Stretching zero-point energy of 3-fluorothietane

Consider the 5 bonds to hydrogen of 3-fluorothietane (SMILES FC1CSC1), leaving out all other motion: 1 is C–H (1.103 Å, a = 1.97 Å⁻¹); 2 and 3 are C–H (1.099 Å, a = 1.94 Å⁻¹); 4 and 5 are C–H (1.101 Å, a = 1.96 Å⁻¹). With Δrᵢ a bond's extension and aᵢ its Morse parameter, let xᵢ = aᵢΔrᵢ ∈ ℝ, pᵢ = −i∂/∂xᵢ and yᵢ = 1 − exp(−xᵢ). Wilson's kinetic matrix and B3LYP/def2-SVP force constants, rounded and without couplings under 0.4%, give symmetric matrices g and f. In cm⁻¹, H = p·gp + y·fy, with

p·gp = 70.4p₁² + 68.2(p₂² + p₃²) + 69.7(p₄² + p₅²) − 3.7(p₂p₄ + p₃p₅),
y·fy = 33700y₁² + 35900(y₂² + y₃²) + 34500(y₄² + y₅²) + 380(y₂y₄ + y₃y₅).

Bound its lowest eigenvalue E. All claims are about this model, not about experiment.

Bounds, including any figure marked "at least", are rounded outwards (lower ones down, upper ones up); within lower bounds, ε and d·η/2 are rounded up, and the bonds' energies down, while the full N is shrunk slightly. The percentages below come from the printed numbers.

Uncoupled, each bond would be a Morse oscillator with energy √(gᵢᵢfᵢᵢ) − gᵢᵢ/4, in all 1522.6857 + 2·1547.6800 + 2·1533.2684 = 7684.5825. Since |2gᵢⱼpᵢpⱼ| ≤ ε(gᵢᵢpᵢ² + gⱼⱼpⱼ²) for ε = |gᵢⱼ|/√(gᵢᵢgⱼⱼ), and likewise for f, paying for the cross terms leaves the shares (1, 0.973, 0.973, 0.973, 0.973) of the gᵢᵢ and (1, 0.994, 0.994, 0.994, 0.994) of the fᵢᵢ. So E ≥ 1522.68 + 2·1522.23 + 2·1508.06 = 7583.26, and with one quantum in bond 4 the next level is at least 10497.66.

Completing a square with any vector field F(x) gives p·gp ≥ div F − F·g⁻¹F. Take F = N(y − η) for a matrix N with diagonal d, so that div F = Σdᵢ(1 − yᵢ), and put η = f⁻¹d/2. What remains is a quadratic form, and

E ≥ tr N − d·η/2 whenever f − Nᵀg⁻¹N ⪰ 0.

For N = diag(1540.2, 1547.8, 1547.8, 1533.8, 1533.8) that matrix has the pivots 3.75, 747, 747, 1.22, 1.22, and E ≥ 7703.4 − 84.70. The choice N = √(gf) makes the matrix vanish. Its trace is half the sum of the harmonic frequencies 3078.8, 3078.8, 3080.6, 3151.2, 3151.2, which before their rounding is at least 7770.3232. It has d = (1540.29, 1564.53, 1564.53, 1550.49, 1550.49) and η = (0.0229, 0.0217, 0.0217, 0.0224, 0.0224), whose unrounded values give d·η/2 ≤ 86.1620. A rounded version that passes the test exactly is N = [1540.28, 0, 0, 0, 0; 0, 1564.52, 0, −16.33, 0; 0, 0, 1564.52, 0, −16.33; 0, −17.07, 0, 1550.49, 0; 0, 0, −17.07, 0, 1550.49], which gives 7684.138.

From above, take the product of exp(−bᵢ(1 − mᵢ)xᵢ + bᵢyᵢ), with b = (21.88, 22.94, 22.94, 22.25, 22.25) and means ⟨y⟩ = m = (0.0229, 0.0217, 0.0217, 0.0224, 0.0224). Its energy is 3799.184 (kinetic) + 3799.296 (variances) + 86.473 (m·fm). Ritz's method multiplies it by polynomials in y. Each distance below is to the best opposite bound, 7684.167277 or 7684.167278, relative to the anharmonic correction 86.1620.

method | bound | distance | time
N diagonal | ≥ 7618.70 | 76% | 20 ms
N on bonds that meet (9 entries) | ≥ 7684.1612 | 0.0071% | 20 ms
N full (25 entries) | ≥ 7684.1612 | 0.0071% | 6 ms
degree 0 (1 function) | ≤ 7684.96 | 0.92% | 30 ms
degree 2 (21 functions) | ≤ 7684.179 | 0.014% | 30 ms
degree 4 (126 functions) | ≤ 7684.167289 | 1.4×10⁻⁵% | 40 ms
degree 6 (462 functions) | ≤ 7684.167278 | 1.2×10⁻⁶% | 40 ms

Temple's inequality, with the variance 0.0008644 at degree 6 and the next level's bound 10497.66, gives E ≥ 7684.167277. That beats the full N. So 7684.167277 ≤ E ≤ 7684.167278 for 3-fluorothietane, and the uncoupled value is too high by at least 0.41.

Forcing some entries of N to zero, and maximizing its trace again, shows what the 5 kinds of pair with the largest |NᵢⱼNⱼᵢ| are worth; the loss is the fall in the lower bound. Couplings are relative to the geometric mean of the diagonal, and the correlation of the y's is the Ritz state's.

pairs | bonds | in g | in f | correlation | loss
(2,4) (3,5) | C–H, C–H | −0.027 | 0.005 | −0.016 | 65
(1,2) (1,3) | C–H, C–H | 0 | 0 | 0.000 | <0.3
(1,4) (1,5) | C–H, C–H | 0 | 0 | 0.000 | <0.3
(2,3) | C–H, C–H | 0 | 0 | 0.000 | <0.3
(2,5) (3,4) | C–H, C–H | 0 | 0 | 0.000 | <0.3

For other masses, recalculate the full N, and the Ritz value at degree 6 with b and m adapted to the new g. A deuteron on bond 1 makes g₁₁ = 37.97 and 7283.1722 ≤ E ≤ 7283.1783. A deuteron on bond 2 makes g₂₂ = 36.75 and 7275.6889 ≤ E ≤ 7275.6956. A deuteron on bond 4 makes g₄₄ = 37.6 and 7280.2174 ≤ E ≤ 7280.2241. In this model deuterium therefore prefers bond 2 (C–H), by at least 4.5 cm⁻¹.

Gaps and ratios use the printed bounds unless stated. Intermediate decimals and uncertified values are each rounded from full precision. The final lower bound is from Temple's inequality. The rounded N that is printed proves less.